Ground-state bootstrap of a double well coupled to three harmonic modes

On the whole of ℝ⁴, with ħ = 1, H = ½(p_x² + p_y² + p_z² + p_w²) + V and
  V = 0.5(x² − 1)² + 0.5(y − x)² + 0.5(z − x/2)² + 3(w − z)².
Bound the ground energy E₀ on both sides.

Bounds, including derived ones, are rounded outwards (lower ones down, upper ones up). Widths and growth factors come from the printed numbers, and keep two significant digits.

Expanded, V = 0.5x⁴ − 0.375x² − xy − 0.5xz + 0.5y² + 3.5z² − 6zw + 3w² + 0.5. The ground state is invariant under (x, y, z, w) → (−x, −y, −z, −w). The partial derivatives of V are
  V_x = 2x³ − 0.75x − y − 0.5z
  V_y = −x + y
  V_z = −0.5x + 7z − 6w
  V_w = −6z + 6w
Stationarity, ⟨[H, O]⟩ = 0, gives
  O = xp_x: ⟨p_x²⟩ = 2⟨x⁴⟩ − 0.75⟨x²⟩ − ⟨xy⟩ − 0.5⟨xz⟩
  O = yp_y: ⟨p_y²⟩ = −⟨xy⟩ + ⟨y²⟩
  O = zp_z: ⟨p_z²⟩ = −0.5⟨xz⟩ + 7⟨z²⟩ − 6⟨zw⟩
  O = wp_w: ⟨p_w²⟩ = −6⟨zw⟩ + 6⟨w²⟩
  O = xp_y − yp_x: −2⟨x³y⟩ − ⟨x²⟩ + 1.75⟨xy⟩ + ⟨y²⟩ + 0.5⟨yz⟩ = 0
  O = xp_z − zp_x: −2⟨x³z⟩ − 0.5⟨x²⟩ + 7.75⟨xz⟩ − 6⟨xw⟩ + ⟨yz⟩ + 0.5⟨z²⟩ = 0
So E₀ = ⟨ε⟩, with ε = 1.5x⁴ − 0.75x² − 2xy − xz + y² + 7z² − 12zw + 6w² + 0.5.

Every state has ⟨O†O⟩ ≥ 0, and the ground state also has ⟨O†[H, O]⟩ ≥ 0, as O cannot lower its energy. For O = ∂_x + W, with a polynomial W, these are ⟨P⟩ ≥ 0 and ⟨N⟩ ≥ 0, where
  P = xV_x + W² − W_x, N = ½V_xx − 2WV_x + 0.5|∇W|², and likewise in the other variables.

From below:
  O = ∂_x + 0.999x − 0.562y − 0.222z − 0.119w: P₁ = 2x⁴ + 0.248001x² − 2.122876xy − 0.943556xz − 0.237762xw + 0.315844y² + 0.249528yz + 0.133756yw + 0.049284z² + 0.052836zw + 0.014161w² − 0.999
  O = ∂_y − 0.562x + 0.822y − 0.069z − 0.06w: P₂ = 0.315844x² − 1.923928xy + 0.077556xz + 0.06744xw + 1.675684y² − 0.113436yz − 0.09864yw + 0.004761z² + 0.00828zw + 0.0036w² − 0.822
  O = ∂_z − 0.222x − 0.069y + 2.21z − 1.44w: P₃ = 0.049284x² + 0.030636xy − 1.48124xz + 0.63936xw + 0.004761y² − 0.30498yz + 0.19872yw + 11.8841z² − 12.3648zw + 2.0736w² − 2.21
  O = ∂_w − 0.119x − 0.06y − 1.44z + 1.98w: P₄ = 0.014161x² + 0.01428xy + 0.34272xz − 0.47124xw + 0.0036y² + 0.1728yz − 0.2376yw + 2.0736z² − 11.7024zw + 9.9204w² − 1.98
  ε − 0.5P₁ − 0.5P₂ − 0.49P₃ − 0.49P₄ = 0.5x⁴ − 1.06301055x² + 0.00139316xy − 0.0091252xz + 0.0027822xw + 0.00013911y² − 0.0032778yz + 0.0014932yw + 0.1337045z² − 0.23763zw + 0.1140595w² + 3.4636
This equals 2.88 + Σ vᵀGv, where the positive pivots of G's Gaussian elimination show that it is a sum of squares:
  v = (x², 1), G = [0.5, −0.534005275; −0.534005275, 0.5836], pivots ≈ 0.50, 0.013
  v = (w, z, y, x), G = [0.1140595, −0.118815, 0.0007466, 0.0013911; −0.118815, 0.1337045, −0.0016389, −0.0045626; 0.0007466, −0.0016389, 0.00013911, 0.00069658; 0.0013911, −0.0045626, 0.00069658, 0.005], pivots ≈ 0.11, 0.0099, 6.0×10⁻⁵, 0.0011
Hence E₀ ≥ 2.88.

Give weight 1 to x and weight 2 to y, z, w and each momentum. Both conditions, for all O up to a total weight, and stationarity, for products of two such O, form a semidefinite program in the moments. Its least and greatest ⟨H⟩ bound E₀, and its duals are checked exactly. The width between the bounds is relative to the zero-point energy, E₀ − min V ≈ 3.35.

constraints | free moments | lower | upper | width | seconds
⟨V⟩ with position moments only | 11 | 0 | none | — | 0.02
weight 2, without ⟨O†[H, O]⟩ ≥ 0 | 8 | 2.93 | none | — | 0.03
weight 2 (10 operators) | 8 | 2.93 | 3.49 | 0.17 | 0.06
weight 3 (18 operators) | 24 | 3.327 | 3.46 | 0.040 | 0.1
weight 4 (54 operators) | 62 | 3.346707 | 3.346762 | 1.6×10⁻⁵ | 2
weight 5 (90 operators) | 172 | 3.34673148 | 3.34673188 | 1.2×10⁻⁷ | 15

Trial states give E₀ ≤ 3.94 (Hartree product) and E₀ ≤ 3.3467327 (20 oscillator states a variable). The bootstrap's upper bound passes the first at weight 2.

With constraints left out at weight 4, each bound's distance from the opposite end of the best interval, [3.34673148, 3.34673188], grows by the factor in brackets:

restriction | lower | upper
momenta appear in no product | 3.317 (×1200) | 3.49 (×4700)
⟨O†O⟩ only without momenta | 2.53 (×33000) | 3.371 (×800)
⟨O†O⟩ only to weight 3 | 3.34618 (×22) | 3.3501 (×110)
no O of weight 4 acts on z | 3.34633 (×16) | 3.3485 (×58)
no O of weight 4 acts on w | 3.34633 (×16) | 3.3486 (×61)

The same constraints bound other means. The further columns are uncertified.

mean of | certified at weight 4 | a loose optimum at weight 2, without ⟨O†[H, O]⟩ ≥ 0 | Hartree product state
x² | [0.56430, 0.56458] | 1.063 | 0.42
y² | [0.76652, 0.76678] | 1.19 | 0.50
z² | [0.46350, 0.46357] | 0.56 | 0.19
w² | [0.50939, 0.50946] | 0.61 | 0.20
xy | [0.32832, 0.32860] | 0.78 | 0 within 10⁻⁴
zw | [0.34407, 0.34413] | 0.44 | 0 within 10⁻⁴
yw | [0.11812, 0.11825] | 0.32 | 0 within 10⁻⁴
x⁴ | [0.75521, 0.75559] | 1.129 | 0.47
p_x² | [0.68645, 0.68667] | 0.50 | 0.62

The loose optimum has ⟨x⁴⟩/⟨x²⟩² = 1.00, as if |x| took a single value, while the true ratio is in [2.369, 2.373]. The covariance of x and y is in [0.32832, 0.32860], so they are correlated. The harmonic approximation min V + ½Σω, with min V ≈ 0 and ω ≈ 0.66, 0.89, 2.34, 3.54, gives 3.715, which is provably too high.